Is Seidl's plan optimal for four particles with a Lorentzian repulsion?

On a continuous line, the unit cells from x = 0 to 8 have constant densities ρ = A 0.3, B 0.45, C 0.65, D 0.95, E 0.65, F 0.45, G 0.3, H 0.25. Pairs at distance d repel with w = 6.25/(d² + 6.25). V is the least mean repulsion of any plan, a joint distribution of the 4 positions with density ρ.

Bounds on V are rounded outwards (lower ones down, upper ones up), and percentages come from the printed numbers. Numbers after “at least” are rounded down, and those after “within” up.

With ∫xρ = 15 and ∫x²ρ ≈ 70.63, the mean d² of a pair is at most (2/3)(70.63 − 225/4) ≈ 9.59, which would need a fixed centre of mass. As w is falling and convex in d², V ≥ 2.367.

The running totals of ρ are 0.3, 0.75, 1.4, 2.35, 3, 3.45, 3.75, 4. Seidl's plan puts particles where they reach t, t + 1, t + 2 and t + 3, for t uniform in (0, 1), moving linearly through
t | positions | repulsion, at the unrounded positions
0 | 0, 2.38, 3.63, 5 | 3.093
0.3 | 1, 2.85, 3.95, 5.67 | 3.245
0.35 | 1.11, 2.92, 4, 5.78 | 3.248
0.4 | 1.22, 3, 4.08, 5.89 | 3.248
0.45 | 1.33, 3.05, 4.15, 6 | 3.245
0.75 | 2, 3.37, 4.62, 7 | 3.093
1 | 2.38, 3.63, 5, 8 | 2.870
Integrating over t gives V ≤ 3.12945. The plan would be optimal if w were convex in d, but w is concave below d ≈ 1.44. The tangent at d = 2.5 stays under w down to 0, and using it on that stretch makes w convex and gives V ≥ 3.03545. The two differ because neighbours come within 1.08.

A plan on cell centres becomes a continuous one, with the same distances, when all particles slide together across their cells. This one gives V ≤ 3.177:
probability | cells | d | repulsion, rounded
0.3 | ADDF | 3, 3, 5, 0, 2, 2 | 0.4098 + 0.4098 + 0.2000 + 1.0000 + 0.6098 + 0.6098 = 3.2392
0.15 | BCEF | 1, 3, 4, 2, 3, 1 | 0.8621 + 0.4098 + 0.2809 + 0.6098 + 0.4098 + 0.8621 = 3.4345
0.05 | BDDG | 2, 2, 5, 0, 3, 3 | 0.6098 + 0.6098 + 0.2000 + 1.0000 + 0.4098 + 0.4098 = 3.2392
0.25 | BDEH | 2, 3, 6, 1, 4, 3 | 0.6098 + 0.4098 + 0.1479 + 0.8621 + 0.2809 + 0.4098 = 2.7203
0.25 | CCEG | 0, 2, 4, 2, 4, 2 | 1.0000 + 0.6098 + 0.2809 + 0.6098 + 0.2809 + 0.6098 = 3.3912

For a lower bound, take any plan and round each coordinate up or down at random, independently and without bias, to a mesh of spacing h. That adds a variance of h²/6 on average, so if w″ ≤ κ the repulsion rises by at most κh²/6 for each pair, or κh² in all. Here w″ peaks at d² = 6.25, and κ = 0.08 suffices. Whatever the plan, each cell's weight goes equally to its ends, giving node occupations m. So for any potential u on the nodes, the rounded plan costs at least the mesh bound, Σmu + min(repulsion − Σu), minimized over all their configurations. For h = 1, with an optimal u rounded:
x = 0, 1, 2, 3, 4, 5, 6, 7, 8: m = 0.15, 0.375, 0.55, 0.8, 0.8, 0.55, 0.375, 0.275, 0.125; u = 0.309, 0.705, 1.238, 1.5, 1.514, 1.262, 0.743, 0.333, 0
Rounded down, Σmu is 4.4671 and the minimum is −1.3608, with particles at 1, 3, 4 and 6.

Finer meshes, with upper bounds from sliding plans across cells of side h (the best of which stands for V in gap/V), give
h | nodes | mesh bound | κh², rounded up | V ≥ | V ≤ | gap/V | time
1 | 9 | 3.106 | 0.080 | 3.026 | 3.177 | 4.8% | 0.01 s
1/2 | 17 | 3.123 | 0.020 | 3.103 | 3.141 | 1.2% | 0.02 s
1/4 | 33 | 3.1260 | 0.0050 | 3.1210 | 3.1301 | 0.29% | 0.05 s
1/8 | 65 | 3.12652 | 0.00125 | 3.12527 | 3.12802 | 0.088% | 0.7 s
1/16 | 129 | 3.12691 | 0.00032 | 3.12659 | 3.12724 | 0.021% | 8 s

In the finest mesh plan, particles can coincide, and the centre of mass has variance 0.27, against 0.33 in Seidl's. A particle's mean distance to its nearest neighbour, by its cell, is (uncertified)
cell | A | B | C | D | E | F | G | H
Seidl's plan | 2.12 | 1.63 | 1.21 | 1.19 | 1.21 | 1.63 | 2.12 | 2.69
mesh plan | 2.20 | 1.73 | 1.02 | 1.01 | 1.24 | 1.50 | 2.26 | 2.73

The best of these bounds are 3.12659 ≤ V ≤ 3.12724, so Seidl's plan is too high by at least 0.070%. Changing the range in w = s/(d² + s), and taking the better of the mesh h = 1/8 and the bounds from Seidl's plan:
s | V ≥ | V ≤ | Seidl's plan | which is
1 | 1.1387 | 1.1388 | 1.1388 | optimal, as the tangent at d = 1 leaves w unchanged at all its distances
2.25 | 1.9160 | 1.9188 | 1.9188 | within 0.15%, but not proved optimal
16 | 4.1885 | 4.1901 | 4.2217 | too high by at least 0.75%
56.25 | 5.2256 | 5.2265 | 5.2654 | too high by at least 0.74%